The size of the ground state of the field of a Gaussian charge, from energies alone

In the continuum in three dimensions, H = −½∇² + V(r) in atomic units, with V(r) = −erf(r)/r. Without its wavefunction, bound the ground state's kinetic energy ⟨T⟩, ⟨r²⟩, ⟨1/r⟩, the density at the origin, and the polarizability α, defined by the second-order shift −½αF² under a potential Fz. Each gap is relative to the middle of its interval.

Bounds are rounded outwards (lower ones down, upper ones up), and the least transition energy Δ is rounded down. Gaps and other percentages come from the printed numbers.

Validated node counts give −0.3311408 < E < −0.3311407 for the ground state, and put the lowest p level above −0.122795. So every dipole transition costs at least Δ = 0.208345. The Thomas–Reiche–Kuhn sum Σ(Eₙ − E)|⟨n|z|0⟩|² = 0.5 then gives ⟨r²⟩ ≤ 1.5/Δ ≤ 7.1996 and ⟨T⟩ ≥ 3Δ/4 ≥ 0.15625 (Bertlmann–Martin).

For any f, the ground-state energy E(δ) of H + δf is concave in δ, with slope ⟨f⟩ at 0. So ⟨f⟩ lies between (E(δ) − E)/δ and (E − E(−δ))/δ, which need only lower bounds on E(±δ) and the upper bound on E. A numerical wavefunction was used to choose the size of δ, but any δ gives valid bounds.

For f = T, which changes the mass:
δ | E(δ) above | lower | E(−δ) above | upper | gap
0.1 | −0.31244 | 0.187 | −0.35224 | 0.211 | 12%
0.02 | −0.3272228 | 0.1958 | −0.3351537 | 0.2007 | 2.5%
0.004 | −0.3303497 | 0.19775 | −0.3319356 | 0.19873 | 0.49%

For f = r², H − δf is unbounded below, which gives no upper bound:
δ | E(δ) above | lower
0.005 | −0.302726 | 5.68
0.001 | −0.324981 | 6.15
0.0002 | −0.3298820 | 6.293

For f = 1/r:
δ | E(δ) above | lower | E(−δ) above | upper | gap
0.05 | −0.301016 | 0.602 | −0.362696 | 0.632 | 4.9%
0.01 | −0.3250019 | 0.6138 | −0.3373369 | 0.6197 | 0.96%
0.002 | −0.3299084 | 0.6161 | −0.3323754 | 0.6174 | 0.21%

For f = V′ = (erf(r)/r − 2e^(−r²)/√π)/r:
δ | E(δ) above | lower | E(−δ) above | upper | gap
0.05 | −0.3194214 | 0.2343 | −0.3430574 | 0.2384 | 1.7%
0.01 | −0.3287808 | 0.23599 | −0.3335086 | 0.23679 | 0.34%
0.002 | −0.3306682 | 0.23625 | −0.3316137 | 0.23650 | 0.11%

From ⟨T⟩ ≤ 0.19873, Heisenberg's inequality gives ⟨r²⟩ ≥ 1.125/⟨T⟩ ≥ 5.6609, and its Coulomb version gives ⟨1/r⟩ ≤ √(⟨T⟩/0.5) ≤ 0.63045. The first is exact for a Gaussian and the second for an exponential. At the uncertified true values, ⟨T⟩ ≈ 0.19824, ⟨r²⟩ ≈ 6.3306 and ⟨1/r⟩ ≈ 0.61675, these two inequalities miss by 10% and 2.1%, while the sum rule misses ⟨r²⟩ by 14% and ⟨T⟩ by 21%.

Altogether 6.293 ≤ ⟨r²⟩ ≤ 7.1996. Since α = 2Σ|⟨n|z|0⟩|²/(Eₙ − E), Cauchy–Schwarz with the sum rule gives α ≥ ⟨r²⟩²/2.25 ≥ 17.6 (Kirkwood), and replacing each denominator by Δ gives α ≤ 2⟨r²⟩/(3Δ) ≤ 23.1. By Schwinger's identity, |ψ(0)|² = ⟨V′⟩/(2π) is between 0.037600 and 0.037641.

The same steps for other parameters, each with its own small δ:
- V = −erf(0.02r)/r has Δ = 0.0021486 and 0.001611 ≤ ⟨T⟩ ≤ 0.001619, so 694.8 ≤ ⟨r²⟩ ≤ 698.2, which miss the uncertified 697.38 by 0.37% and 0.12%. Concavity gives ⟨r²⟩ ≥ 696.5, so 215605 ≤ α ≤ 216638.
- V = −erf(0.1r)/r has Δ = 0.019736 and 0.01480 ≤ ⟨T⟩ ≤ 0.0151, so 74.50 ≤ ⟨r²⟩ ≤ 76.01, which miss the uncertified 75.425 by 1.2% and 0.78%. Concavity gives ⟨r²⟩ ≥ 75.30, so 2520 ≤ α ≤ 2568.
- V = −erf(0.25r)/r has Δ = 0.060717 and 0.04553 ≤ ⟨T⟩ ≤ 0.0482, so 23.34 ≤ ⟨r²⟩ ≤ 24.71, which miss the uncertified 24.069 by 3.0% and 2.7%. Concavity gives ⟨r²⟩ ≥ 24.02, so 256 ≤ α ≤ 272.
- V = −erf(0.5r)/r has Δ = 0.1233 and 0.09247 ≤ ⟨T⟩ ≤ 0.1048, so 10.73 ≤ ⟨r²⟩ ≤ 12.17, which miss the uncertified 11.420 by 6.0% and 6.6%. Concavity gives ⟨r²⟩ ≥ 11.38, so 57.5 ≤ α ≤ 65.9.
- V = −erf(3r)/r has Δ = 0.32225 and 0.2416 ≤ ⟨T⟩ ≤ 0.3782, so 2.974 ≤ ⟨r²⟩ ≤ 4.655, which miss the uncertified 3.6795 by 19% and 27%. Concavity gives ⟨r²⟩ ≥ 3.658, so 5.94 ≤ α ≤ 9.64.